A strict-correlation bound on the ground state of three electrons hopping on 11 sites of a square lattice

A finite lattice model has three spin-polarized electrons, at most one per site. The sites are A (0,0), B (1,0), C (2,0), D (0,1), E (1,1), F (2,1), G (3,1), H (1,2), J (2,2), K (3,2), L (1,3):

  A B C
  D E F G
    H J K
    L

The screened pair energy 100 exp(−r/5)/r is rounded to w = 82, 53, 34, 29, 20, 18, 17, 13 at squared distances r² = 1, 2, 4, 5, 8, 9, 10, 13. An attraction −w to each of A, G and K (−120 on the site itself) gives the rounded site energies v = A −150, B −131, C −116, D −117, E −116, F −164, G −219, H −92, J −155, K −215, L −66. With n_i counting the particles on site i, the Hamiltonian is Ĥ = T + Σ v_i n_i + W, where W is the total repulsion and T hops with amplitude −t = −20 along the bonds AB, AD, BC, BE, CF, DE, EF, EH, FG, FJ, GK, HJ, HL, JK. E₀ is its lowest eigenvalue.

Bounds are rounded outwards (lower ones down, upper ones up). Gaps come from the printed numbers.

The pair energies are
   B  C  D  E  F  G  H  J  K  L
A 82 34 82 53 29 17 29 20 13 17
B    82 53 82 53 29 34 29 20 18
C       29 53 82 53 29 34 29 17
D          82 34 18 53 29 17 29
E             82 34 82 53 29 34
F                82 53 82 53 29
G                   29 53 82 20
H                      82 34 82
J                         82 53
K                            29

Upper bounds. Without hopping, the best configuration (list of occupied sites) is AGK, with repulsion 17 + 13 + 82 = 112 and site energy −584, so E₀ ≤ −472. A trial vector from diagonalizing 165 states gives E₀ ≤ −507.88, with ⟨n⟩ = A 0.70, B 0.14, C 0.02, D 0.13, E 0.04, F 0.17, G 0.82, H 0.01, J 0.13, K 0.87, L 0.0002 (rounding makes them total 3.03). Gaps are relative to the 35.88 that hopping gains.

Lower bounds. For any potential u, Ĥ = (T + Σ (v_i + u_i) n_i) + (W − Σ u_i n_i). The first part describes free fermions, and is at least the sum of its lowest filled levels, which are rounded down here. The second is classical, and is at least its minimum over the 165 configurations.
1. Take u = 0. The filled levels sum to −243.95 − 203.90 − 187.36 = −635.21. The classical minimum is 54, at AGL. So E₀ ≥ −581.21 (gap 204%).
2. Take u = −v, which leaves bare hopping. The filled levels sum to −57.29 − 36.79 − 25.99 = −120.07. The classical minimum is 112 − 584 = −472, at AGK. So E₀ ≥ −592.07 (gap 235%).
3. Take the mean field of the trial occupations, Σ_{j≠i} w_ij ⟨n_j⟩, rounded and shifted: u = (0, 66, 71, 50, 77, 104, 55, 51, 96, 45, 16). The filled levels sum to −190.96 − 159.50 − 150.59 = −501.05. The classical minimum is 92 − 217 = −125, at CDJ. So E₀ ≥ −626.05 (gap 329%).
4. Maximize over u, which is Kohn–Sham theory with the strictly correlated functional, and round: u = (17, 36, 35, 22, 50, 60, 77, 25, 42, 64, 0). The filled levels sum to −176.80 − 152.36 − 136.46 = −465.62. The classical minimum is 95 − 141 = −46, at AFK (tied with AGJ, AGK, BGH, BGK, BGL, CDK, DGK and EGK). So E₀ ≥ −511.62 (gap 10%).

Before u is rounded, mixtures of the free ground states and of the classical minima share one density, A 0.65, B 0.16, C 0.06, D 0.12, E 0.07, F 0.29, G 0.65, H 0.01, J 0.13, K 0.86, L 0.0004 (uncertified). The determinant of the filled levels is itself a trial state, with energy at most −503.6. The gap of 3.74 has two sources: the trial vector lies 1.83 above step 4's sum of levels and 1.91 above its classical minimum. Eight of the vector's likeliest configurations are
configuration | repulsion W | Σu | W − Σu above its minimum | probability
AGK | 17 + 13 + 82 = 112 | 158 | 0 | 0.474
AFK | 29 + 13 + 53 = 95 | 141 | 0 | 0.114
BGK | 29 + 20 + 82 = 131 | 177 | 0 | 0.101
DGK | 18 + 17 + 82 = 117 | 163 | 0 | 0.088
AGJ | 17 + 20 + 53 = 90 | 136 | 0 | 0.081
EGK | 34 + 29 + 82 = 145 | 191 | 0 | 0.024
DFK | 34 + 17 + 53 = 104 | 146 | 4 | 0.019
BFK | 53 + 20 + 53 = 126 | 160 | 12 | 0.017

Changing the hopping, with u optimized anew and each gap relative to that hopping's gain:
t | E₀ ≥, with u = 0 | E₀ ≥, best u | E₀ ≤ | gap
2 | −544.7 | −472.42063 | −472.42011 | 0.12%
5 | −547.6 | −474.6159 | −474.5958 | 0.77%
15 | −567.0 | −494.77 | −493.39 | 6.5%
20 | −581.3 | −511.62 | −507.88 | 10%
50 | −704.5 | −656.56 | −639.56 | 10%
200 | −1568.3 | −1521.13 | −1500.25 | 2.0%